How many s, p, d, f and g electrons does Eu⁵⁺ have?

The europium ion Eu⁵⁺ has 58 electrons and a fixed nucleus, with H = Σᵢ(−½∇ᵢ² − 63/rᵢ) + W (continuum, nonrelativistic, atomic units), where W sums 1/rᵢⱼ over 1653 pairs. Let n count the electrons with orbital angular momentum l. Bound ⟨n⟩ in an exact ground state, of energy E.

Bounds are rounded outwards (lower ones down, upper ones up). The gap and percentages come from the printed numbers.

The Hartree–Fock determinant [Xe] 4f⁴ ⁵I gives E ≤ −10417. So for any number t, a lower bound L on H + tn gives, in the ground state, t⟨n⟩ ≥ L − E ≥ L + 10417. Smearing the 58 electrons to Gaussians of width s lowers their repulsion, and their difference from a screening charge (charges q shaped like exp(−r²/a²)) has a positive Coulomb energy. Dropping that square gives Onsager's inequality W ≥ Σᵢu(rᵢ) − D, with u(r) = maxₛ[Σq erf(r/√(a² + s²))/r − 1/(√(2π)s)] and D = ΣΣqq′/√(π(a² + a′²)). That leaves independent electrons, whose lowest levels we add up. At t = 0, (q, a) = (2.2, 0.026), (8.4, 0.084), (18.9, 0.23), (27.2, 0.68) gives D ≤ 3918.06 (the unrounded sum of self-energies near 74.3, 335, 620, 434 and cross terms near 237, 203, 99.2, 732, 376, 808). At a few radii, with one term for each Gaussian and the smeared electron's self-energy last, adding the terms as rounded:

r | best s | u(r) | screened charge 63 − ru
0.01 | 0.016 | 78 + 110 + 92 + 45 − 25 = 300 | 60.0
0.03 | 0.021 | 58 + 105 + 92 + 45 − 19 = 281 | 54.6
0.1 | 0.042 | 21.9 + 72.9 + 85.9 + 44.7 − 9.5 = 215.9 | 41.4
0.3 | 0.098 | 7.3 + 28.0 + 57.3 + 42.0 − 4.1 = 130.5 | 23.9
1 | 0.31 | 2.20 + 8.40 + 18.90 + 25.61 − 1.29 = 53.82 | 9.2
3 | 1.3 | 0.73 + 2.80 + 6.29 + 9.03 − 0.31 = 18.54 | 7.4

Lower bounds on the filled levels of −½∇² − 63/r + u are 1s² −1696.94, 2s² −275.19, 2p⁶ −263.05, 3s² −63.74, 3p⁶ −58.15, 3d¹⁰ −47.46, 4s² −15.28, 4p⁶ −13.03, 4d¹⁰ −8.92, 5s² −4.44, 4f¹⁰ −3.78, so E ≥ −6718.16 − 3918.06 ≥ −10637. That gap, 220 or 2.1% of the upper bound's size, gets divided by t, so t can't be small, while a large t distorts the atom.

The term tn shifts every level of one l by t, so t > 0 bounds the count from below and t < 0 from above. Each time the screening is refitted and the levels are refilled. An l that the determinant leaves empty is only lowered. The table has the best t tried from a round series, and, if that gives information, a smaller and a larger one.

l | t | L | count
s | 100 | −10091 | ≥ 3.2
s | 200 | −9691 | ≥ 3.6
s | 500 | −8934 | ≥ 2.9
s | −15 | −10889 | ≤ 31.5
s | −30 | −11281 | ≤ 28.8
s | −70 | −12690 | ≤ 32.5
p | 20 | −10339 | ≥ 3.9
p | 50 | −9979 | ≥ 8.7
p | 100 | −9624 | ≥ 7.9
p | −15 | −11075 | ≤ 43.9
p | −30 | −11667 | ≤ 41.7
p | −70 | −13351 | ≤ 42.0
d | 20 | −10384 | ≥ 1.6
d | 50 | −10087 | ≥ 6.6
d | 100 | −10023 | ≥ 3.9
d | −30 | −11671 | ≤ 41.8
d | −70 | −13273 | ≤ 40.8
d | −150 | −17050 | ≤ 44.3
f | 7000 | −10627 | ≥ −0.1 (no information)
f | −20 | −11037 | ≤ 31.0
f | −50 | −11937 | ≤ 30.4
f | −100 | −13864 | ≤ 34.5
g | −10 | −10703 | ≤ 28.6
g | −20 | −10877 | ≤ 23.0
g | −50 | −11745 | ≤ 26.6

With the s levels lowered by 30, (q, a) = (4.9, 0.039), (18.5, 0.16), (15.2, 0.47), (16, 4.6) gives D ≤ 2906.83 and, per electron, the lower bounds 1s² −1752.48, 2s² −329.87, 2p⁶ −287.73, 3s² −116.45, 3p⁶ −80.88, 3d¹⁰ −70.48, 4s² −63.97, 5s² −46.67, 6s² −39.23, 7s² −35.40, 8s² −33.26, 9s² −32.04, 4p⁶ −31.65, 10s² −31.34, 11s² −30.95, 12s² −30.71, 13s² −30.56, 14s² −30.45, 15s² −30.37, so H + tn ≥ −8373.86 − 2906.83 ≥ −11281. Compared with t = 0, the filling has 2 more in 6s, 2 more in 7s, 2 more in 8s, 2 more in 9s, 2 more in 10s, 2 more in 11s, 2 more in 12s, 2 more in 13s, 2 more in 14s and 2 more in 15s, with 10 fewer in 4d and 10 fewer in 4f. Hence the s count is ≤ (−11281 + 10417)/(−30) ≤ 28.8.

With the p levels lowered by 30, (q, a) = (4.6, 0.038), (17.2, 0.15), (15, 0.42), (19.8, 2.1) gives D ≤ 3099.46 and, per electron, the lower bounds 1s² −1718.48, 2p⁶ −313.51, 2s² −295.63, 3p⁶ −106.95, 3s² −82.50, 3d¹⁰ −66.49, 4p⁶ −57.51, 5p⁶ −41.49, 6p⁶ −35.02, 7p⁶ −32.34, 8p⁶ −31.32, so H + tn ≥ −8566.96 − 3099.46 ≥ −11667. Compared with t = 0, the filling has 6 more in 5p, 6 more in 6p, 6 more in 7p and 6 more in 8p, with 2 fewer in 4s, 10 fewer in 4d, 10 fewer in 4f and 2 fewer in 5s. Hence the p count is ≤ (−11667 + 10417)/(−30) ≤ 41.7.

With the f levels lowered by 50, (q, a) = (2.7, 0.029), (9.3, 0.096), (24.4, 0.28), (20.7, 1.2) gives D ≤ 3557.57 and, per electron, the lower bounds 1s² −1708.36, 2s² −284.62, 2p⁶ −272.85, 3s² −71.07, 3p⁶ −65.58, 4f¹⁴ −59.28, 3d¹⁰ −55.11, 5f¹⁴ −52.59, 6f² −51.28, so H + tn ≥ −8378.52 − 3557.57 ≥ −11937. Compared with t = 0, the filling has 4 more in 4f, 14 more in 5f and 2 more in 6f, with 2 fewer in 4s, 6 fewer in 4p, 10 fewer in 4d and 2 fewer in 5s. Hence the f count is ≤ (−11937 + 10417)/(−50) ≤ 30.4.

Taking the best rows, and that each count lies between 0 and 58:

l | determinant | certified
s | 2 + 2 + 2 + 2 + 2 | 3.6 to 28.8
p | 6 + 6 + 6 + 6 | 8.7 to 41.7
d | 10 + 10 | 6.6 to 40.8
f | 4 | 0.0 to 30.4
g | 0 | 0.0 to 23.0

The lower bounds account for 18.9 of the 58 electrons, or 33%. The table shows a positive mean count for s, p and d, and leaves that open for f and g.